Seven impenetrable particles of unequal masses

Point particles of masses 1, 6, 6, 2, 2, 1 and 6 keep that order in a hard box of length 1. H = −Σ(1/mᵢ)∂ᵢ², and ψ vanishes at every contact, so this is a billiard in a 7-simplex. Bound its ground energy E, in units of π².

Bounds are rounded outwards (lower ones down, upper ones up). Percentages come from the printed bounds.

Equal masses m are free fermions with E = 140/m, and adding mass lowers E, so 70/3 ≤ E ≤ 140.

Let s₀, …, s₇ be the gaps. Their product φ is positive, and its local energy Hφ/φ, whose minimum is a lower bound (Barta), is 2/(s₀s₁) + 1/(3s₁s₂) + 1/(3s₂s₃) + 1/(s₃s₄) + 1/(s₄s₅) + 2/(s₅s₆) + 1/(3s₆s₇). Apply AM–GM with the weights (8, 2, 3, 5, 4, 6, 3)/31. The resulting monomial is least at s = (8, 10, 5, 8, 9, 10, 9, 3)/62, so π²E ≥ 8×31³/(3³·5⁵·6⁶·8²⁸·9¹⁸·10²⁵·12²·18⁶)^(1/31), or E ≥ 38.41.

Dropping the kinetic energy of every (k + 1)-th particle turns it into a wall that may stand anywhere. A block between walls costs e/length², and by Hölder the blocks together cost at least (Σ∛e)³. Unequal blocks are triangles and tetrahedra, certified by finite elements. Their e and all cube roots are rounded down.

k | frozen particles | blocks' masses and e | cost
1 | 1, 3, 5, 7 | (6) 1/6; (2) 1/2; (1) 1 | (0.550 + 0.793 + 1)³ ≥ 12.86
1 | 2, 4, 6 | (1) 1; (6) 1/6; (2) 1/2; (6) 1/6 | (1 + 0.550 + 0.793 + 0.550)³ ≥ 24.21
2 | 1, 4, 7 | (6, 6) 5/6; (2, 1) 3.643 | (0.941 + 1.538)³ ≥ 15.23
2 | 2, 5 | (1) 1; (6, 2) 1.555; (1, 6) 2.475 | (1 + 1.158 + 1.352)³ ≥ 43.24
2 | 3, 6 | (1, 6) 2.475; (2, 2) 5/2; (6) 1/6 | (1.352 + 1.357 + 0.550)³ ≥ 34.61
3 | 1, 5 | (6, 6, 2) 3.665; (1, 6) 2.475 | (1.541 + 1.352)³ ≥ 24.21
3 | 2, 6 | (1) 1; (6, 2, 2) 5.063; (6) 1/6 | (1 + 1.717 + 0.550)³ ≥ 34.86
3 | 3, 7 | (1, 6) 2.475; (2, 2, 1) 9.163 | (1.352 + 2.092)³ ≥ 40.84
3 | 4 | (1, 6, 6) 5.220; (2, 1, 6) 6.729 | (1.734 + 1.887)³ ≥ 47.47

Each particle moves in k of its k + 1 rows, so E ≥ 12.86 + 24.21 ≥ 37.07, E ≥ (15.23 + 43.24 + 34.61)/2 ≥ 46.54 and E ≥ (24.21 + 34.86 + 40.84 + 47.47)/3 ≥ 49.12. From above, try Πsᵃ, with a power a for each gap.

gap | adjacent Σ1/m | a | Σ(1/m)/(2a − 1) | mean s
s₀ | 1 | 3/2 | 1/2 | 4/30 = 0.133
s₁ | 1 + 1/6 = 7/6 | 3/2 | 7/12 | 4/30 = 0.133
s₂ | 1/6 + 1/6 = 1/3 | 1 | 1/3 | 3/30 = 0.100
s₃ | 1/6 + 1/2 = 2/3 | 5/4 | 4/9 | 3.5/30 = 0.117
s₄ | 1/2 + 1/2 = 1 | 3/2 | 1/2 | 4/30 = 0.133
s₅ | 1/2 + 1 = 3/2 | 7/4 | 3/5 | 4.5/30 = 0.150
s₆ | 1 + 1/6 = 7/6 | 3/2 | 7/12 | 4/30 = 0.133
s₇ | 1/6 | 1 | 1/6 | 3/30 = 0.100

With Σ(2a + 1) = 30 and the fourth column's sum, Dirichlet's integral gives π²E ≤ 29×28×(167/45)/4. A polynomial factor improves on it:

degree | terms | E ≤ | excess over 49.12 | time
0 | 1 | 76.34 | 55% | 4 ms
1 | 8 | 74.51 | 52% | 4 ms
2 | 36 | 68.23 | 39% | 6 ms
3 | 120 | 66.61 | 36% | 20 ms

So 49.12 ≤ E ≤ 66.61, where the lower bound is that of k = 3. The last trial state has the mean gaps (0.132, 0.139, 0.096, 0.119, 0.137, 0.156, 0.142, 0.079).